Comparing nine minima of two electrons on four charges 2/3

Two electrons move in the continuum around fixed charges 2/3, 2/3, 2/3 and 2/3. In atomic units Ĥ has their kinetic energy and all Coulomb energies, including C/R among the centres. E(R) is the lowest level of the symmetry named:
(a) X(1), X(2), X(3) and X(4) lie on a line in that order, with spacing R: ¹Σg⁺ (totally symmetric) of D∞h
(b) X(1), X(2), X(3) and X(4) go round a rectangle, whose side X(1)–X(2) is R and whose side X(2)–X(3) is 5R/4: ¹Ag of D2h
(c) X(1), X(2), X(3) and X(4) go round a rectangle, whose side X(1)–X(2) is R and whose side X(2)–X(3) is 3R/2: ¹Ag of D2h
(d) X(1), X(2), X(3) and X(4) go round a rectangle, whose side X(1)–X(2) is R and whose side X(2)–X(3) is 2R: ¹Ag of D2h
(e) X(1), X(2), X(3) and X(4) lie on a line in that order, with spacings R, 2R/3 and R: ¹Σg⁺ (totally symmetric) of D∞h
(f) X(1), X(2), X(3) and X(4) lie on a line in that order, with spacings R, 3R/2 and R: ¹Σg⁺ (totally symmetric) of D∞h
(g) X(1), X(2), X(3) and X(4) lie on a line in that order, with spacings R, 2R and R: ¹Σg⁺ (totally symmetric) of D∞h
(h) X(2), X(3) and X(4) form an equilateral triangle, at a distance R from X(1) at its centre: ¹A₁′ of D3h
(i) X(1), X(2), X(3) and X(4) go round a square of side R: ¹A₁g of D4h
How do their minima over R compare?

Bounds are rounded outwards (lower ones down, upper ones up). Differences between minima and their percentages come from the printed bounds.

At sizes chosen from an uncertified scan of each curve, correlated Gaussians give upper bounds. Lower bounds come from Bazley's projection of the repulsion, or from Temple's inequality weighted by the inverse kinetic energy, with Bazley's bound on the next level of the same symmetry. Near each minimum:

curve | C | enclosures of E at sizes R
(a) | 3·(4/9)/1 + 2·(4/9)/2 + (4/9)/3 ≈ 1.926 | [−0.74369105, −0.74368905] at 1.711, [−0.74369527, −0.74369312] at 1.72, [−0.74369171, −0.74368971] at 1.724
(b) | 2·(4/9)/1 + 2·(4/9)/1.25 + 2·(4/9)/1.601 ≈ 2.155 | [−0.811486087, −0.811485388] at 1.6075, [−0.811487353, −0.811486727] at 1.61, [−0.811486444, −0.811485514] at 1.6132
(c) | 2·(4/9)/1 + 2·(4/9)/1.5 + 2·(4/9)/1.8028 ≈ 1.975 | [−0.788981319, −0.788980461] at 1.523, [−0.788982278, −0.788981552] at 1.53, [−0.788980464, −0.788979758] at 1.5315
(d) | 2·(4/9)/1 + 2·(4/9)/2 + 2·(4/9)/2.236 ≈ 1.731 | [−0.73743819, −0.73743711] at 1.528, [−0.737439630, −0.737438830] at 1.53, [−0.73743829, −0.73743725] at 1.538
(e) | (4/9)/0.6667 + 2·(4/9)/1 + 2·(4/9)/1.6667 + (4/9)/2.6667 ≈ 2.256 | [−0.74526272, −0.74526043] at 1.992, [−0.74526728, −0.74526487] at 2, [−0.74526262, −0.74526044] at 2.007
(f) | 2·(4/9)/1 + (4/9)/1.5 + 2·(4/9)/2.5 + (4/9)/3.5 ≈ 1.668 | [−0.71419222, −0.71419011] at 1.731, [−0.71419720, −0.71419476] at 1.74, [−0.71419256, −0.71419003] at 1.748
(g) | 2·(4/9)/1 + (4/9)/2 + 2·(4/9)/3 + (4/9)/4 ≈ 1.519 | [−0.70261980, −0.70261807] at 1.944, [−0.70262493, −0.70262251] at 1.95, [−0.70261992, −0.70261811] at 1.964
(h) | 3·(4/9)/1 + 3·(4/9)/1.732 ≈ 2.103 | [−0.805637271, −0.805636554] at 1.619, [−0.805638223, −0.805637653] at 1.62, [−0.805637351, −0.805636731] at 1.627
(i) | 4·(4/9)/1 + 2·(4/9)/1.414 ≈ 2.406 | [−0.82174689, −0.82174530] at 1.768, [−0.82174944, −0.82174805] at 1.77, [−0.82174686, −0.82174541] at 1.78

Scaling lengths by R turns R²Ĥ into a kinetic energy plus R times a fixed potential, so R²E is concave and lies above its chords. The chords through those sizes bound the minimum, and chords through further ones, which are not listed, show that E is higher in the rest of the range given. Where that range is open at one end or both, bounds without the electrons' repulsion cover what remains.

curve | sizes solved | range | R at the minimum | minimum | above (i)
(a) | 13 | all R | 1.711 to 1.724 | [−0.7436986, −0.74369312] | [0.07804945, 0.07806168] (±0.0078%)
(b) | 13 | all R | 1.6075 to 1.6132 | [−0.81148777, −0.811486727] | [0.01026028, 0.010268073] (±0.038%)
(c) | 13 | all R | 1.523 to 1.5315 | [−0.78898597, −0.788981552] | [0.03276208, 0.032773248] (±0.017%)
(d) | 15 | all R | 1.528 to 1.538 | [−0.73744400, −0.737438830] | [0.08430405, 0.084315970] (±0.0071%)
(e) | 13 | all R | 1.992 to 2.007 | [−0.7452685, −0.74526487] | [0.07647955, 0.07648993] (±0.0068%)
(f) | 15 | all R | 1.731 to 1.748 | [−0.7141999, −0.71419476] | [0.10754815, 0.10756004] (±0.0055%)
(g) | 15 | all R | 1.944 to 1.964 | [−0.7026316, −0.70262251] | [0.11911645, 0.11913229] (±0.0066%)
(h) | 13 | all R | 1.619 to 1.627 | [−0.80564155, −0.805637653] | [0.01610650, 0.016117147] (±0.033%)
(i) | 13 | all R | 1.768 to 1.78 | [−0.8217548, −0.82174805] | —

The minima are ordered (i) < (b) < (h) < (c) < (e) < (a) < (d) < (f) < (g). At R = 1.77, (i) is at least 0.01026028 below each of the others anywhere in its range. Nothing is proved about other shapes.